Ground-state bootstrap of three planar rotors with dipole-like coupling

The angles φⱼ have period 2π, and nⱼ = −i ∂/∂φⱼ has no cut-off. H = 2n₁² + 0.5n₂² + n₃² + V, with
  V = −6 cos(φ₁ + φ₂) − 2 cos(φ₁ − φ₂) + 2 cos 2φ₂ − 6 cos(φ₂ + φ₃) − 2 cos(φ₂ − φ₃) + cos 2φ₃.
Bound the ground energy E₀ on both sides.

Bounds are rounded outwards (lower ones down, upper ones up). Gaps and growth factors come from the printed numbers.

The ground state is invariant under (φ₁, φ₂, φ₃) → (−φ₁, −φ₂, −φ₃) and (φ₁, φ₂, φ₃) → (φ₁ + π, φ₂ + π, φ₃ + π). For an angle θ, write i[H, θ] = 2κm with [θ, m] = i, and V′ = i[m, V]. The stationarity of m sin tθ is the recursion 2κt⟨m cos tθ m⟩ = ⟨V′ sin tθ⟩ − ½κt³⟨cos tθ⟩. For instance, at t = 1:
  θ = φ₁ + φ₂: κ = 2.5, m = 0.8n₁ + 0.2n₂, V′ = 6 sin(φ₁ + φ₂) + 1.2 sin(φ₁ − φ₂) − 0.8 sin 2φ₂ + 1.2 sin(φ₂ + φ₃) + 0.4 sin(φ₂ − φ₃)
    ⟨m cos θ m⟩ = 0.6 − 0.12⟨cos 2φ₁⟩ − 0.25⟨cos(φ₁ + φ₂)⟩ + 0.04⟨cos(φ₁ + φ₃)⟩ + 0.12⟨cos(φ₁ − φ₃)⟩ − 0.08⟨cos(φ₁ − φ₂)⟩ + 0.12⟨cos 2φ₂⟩ − 0.6⟨cos(2φ₁ + 2φ₂)⟩ + 0.08⟨cos(φ₁ + 3φ₂)⟩ − 0.12⟨cos(φ₁ + 2φ₂ + φ₃)⟩ − 0.04⟨cos(φ₁ + 2φ₂ − φ₃)⟩
  θ = φ₁ − φ₂: κ = 2.5, m = 0.8n₁ − 0.2n₂, V′ = 3.6 sin(φ₁ + φ₂) + 2 sin(φ₁ − φ₂) + 0.8 sin 2φ₂ − 1.2 sin(φ₂ + φ₃) − 0.4 sin(φ₂ − φ₃)
    ⟨m cos θ m⟩ = 0.2 − 0.36⟨cos 2φ₁⟩ − 0.08⟨cos(φ₁ + φ₂)⟩ + 0.12⟨cos(φ₁ + φ₃)⟩ + 0.04⟨cos(φ₁ − φ₃)⟩ − 0.25⟨cos(φ₁ − φ₂)⟩ + 0.36⟨cos 2φ₂⟩ − 0.2⟨cos(2φ₁ − 2φ₂)⟩ − 0.04⟨cos(φ₁ − 2φ₂ + φ₃)⟩ − 0.12⟨cos(φ₁ − 2φ₂ − φ₃)⟩ + 0.08⟨cos(φ₁ − 3φ₂)⟩

For a real periodic F, H is the local energy ε = (H exp F)/exp F plus a positive form in the operators ∂ⱼ − ∂ⱼF. Take
  F = 0.9 cos(φ₁ + φ₂) + 0.3 cos(φ₁ − φ₂) − 0.2 cos 2φ₂ + 1.1 cos(φ₂ + φ₃) + 0.4 cos(φ₂ − φ₃) − 0.1 cos 2φ₃
  ∂₁F = −0.9 sin(φ₁ + φ₂) − 0.3 sin(φ₁ − φ₂)
  ∂₂F = −0.9 sin(φ₁ + φ₂) + 0.3 sin(φ₁ − φ₂) + 0.4 sin 2φ₂ − 1.1 sin(φ₂ + φ₃) − 0.4 sin(φ₂ − φ₃)
  ∂₃F = −1.1 sin(φ₂ + φ₃) + 0.4 sin(φ₂ − φ₃) + 0.2 sin 2φ₃
  ε = −2.2125 + 0.405 cos 2φ₁ − 3.69 cos(φ₁ + φ₂) − 0.345 cos(φ₁ + φ₃) − 0.555 cos(φ₁ − φ₃) − 1.07 cos(φ₁ − φ₂) + 0.975 cos 2φ₂ − 4.19 cos(φ₂ + φ₃) − 0.96 cos(φ₂ − φ₃) + 0.82 cos 2φ₃ + 1.0125 cos(2φ₁ + 2φ₂) + 0.1125 cos(2φ₁ − 2φ₂) − 0.18 cos(φ₁ + 3φ₂) + 0.495 cos(φ₁ + 2φ₂ + φ₃) + 0.18 cos(φ₁ + 2φ₂ − φ₃) + 0.06 cos(φ₁ − 2φ₂ + φ₃) + 0.165 cos(φ₁ − 2φ₂ − φ₃) − 0.06 cos(φ₁ − 3φ₂) + 0.04 cos 4φ₂ − 0.22 cos(3φ₂ + φ₃) − 0.08 cos(3φ₂ − φ₃) + 0.9075 cos(2φ₂ + 2φ₃) + 0.12 cos(2φ₂ − 2φ₃) − 0.22 cos(φ₂ + 3φ₃) − 0.08 cos(φ₂ − 3φ₃) + 0.02 cos 4φ₃
A sum of squares proves ε ≥ −8.86, so E₀ ≥ −8.86.

At level L, an operator O combines products of up to L of V's exponentials, and of up to L − 1 with one nⱼ. Every state has ⟨O†O⟩ ≥ 0, and the ground state is stationary and has ⟨O†[H, O]⟩ ≥ 0 too. The least and greatest ⟨H⟩ that they allow bound E₀, by exactly checked semidefinite duals. The gap is from the lower bound to the best trial energy, relative to the zero-point energy, E₀ − min V ≈ 5.07.

L | operators | lower, from ⟨O†O⟩ alone | lower | upper | gap | seconds
1 | 16 | −8.49 | −8.36 | none | 0.084 | 0.1
2 | 98 | −7.975 | −7.9419 | −6.71 | 0.0019 | 33

Trial states give E₀ ≤ −7.58 (a product state) and E₀ ≤ −7.9321 (all |nⱼ| ≤ 9). With constraints left out at level 2:

restriction | lower | distance from the best trial energy grows by
no exponential multiplies an nⱼ | −8.030 | ×10
no new operator uses φ₂ + φ₃ | −7.947 | ×1.5
no new operator uses φ₂ − φ₃ | −7.945 | ×1.3

The constraints bound other means too. The last two columns are uncertified.

mean of | certified at level 2, with ⟨H⟩ ≤ the trial energy | an optimum of ⟨O†O⟩ ≥ 0 at level 1 | product state
cos(φ₁ − φ₂) | [0.521, 0.590] | 0.59 | 0.74
cos(φ₁ + φ₂) | [0.7650, 0.7738] | 0.77 | 0.74
cos(φ₂ − φ₃) | [0.498, 0.574] | 0.55 | 0.76
cos(φ₂ + φ₃) | [0.8057, 0.8117] | 0.81 | 0.76

The harmonic approximation min V + ½Σω, with min V ≈ −13 and ω ≈ 1.10, 3.50, 5.88, gives −7.76, which is provably too high.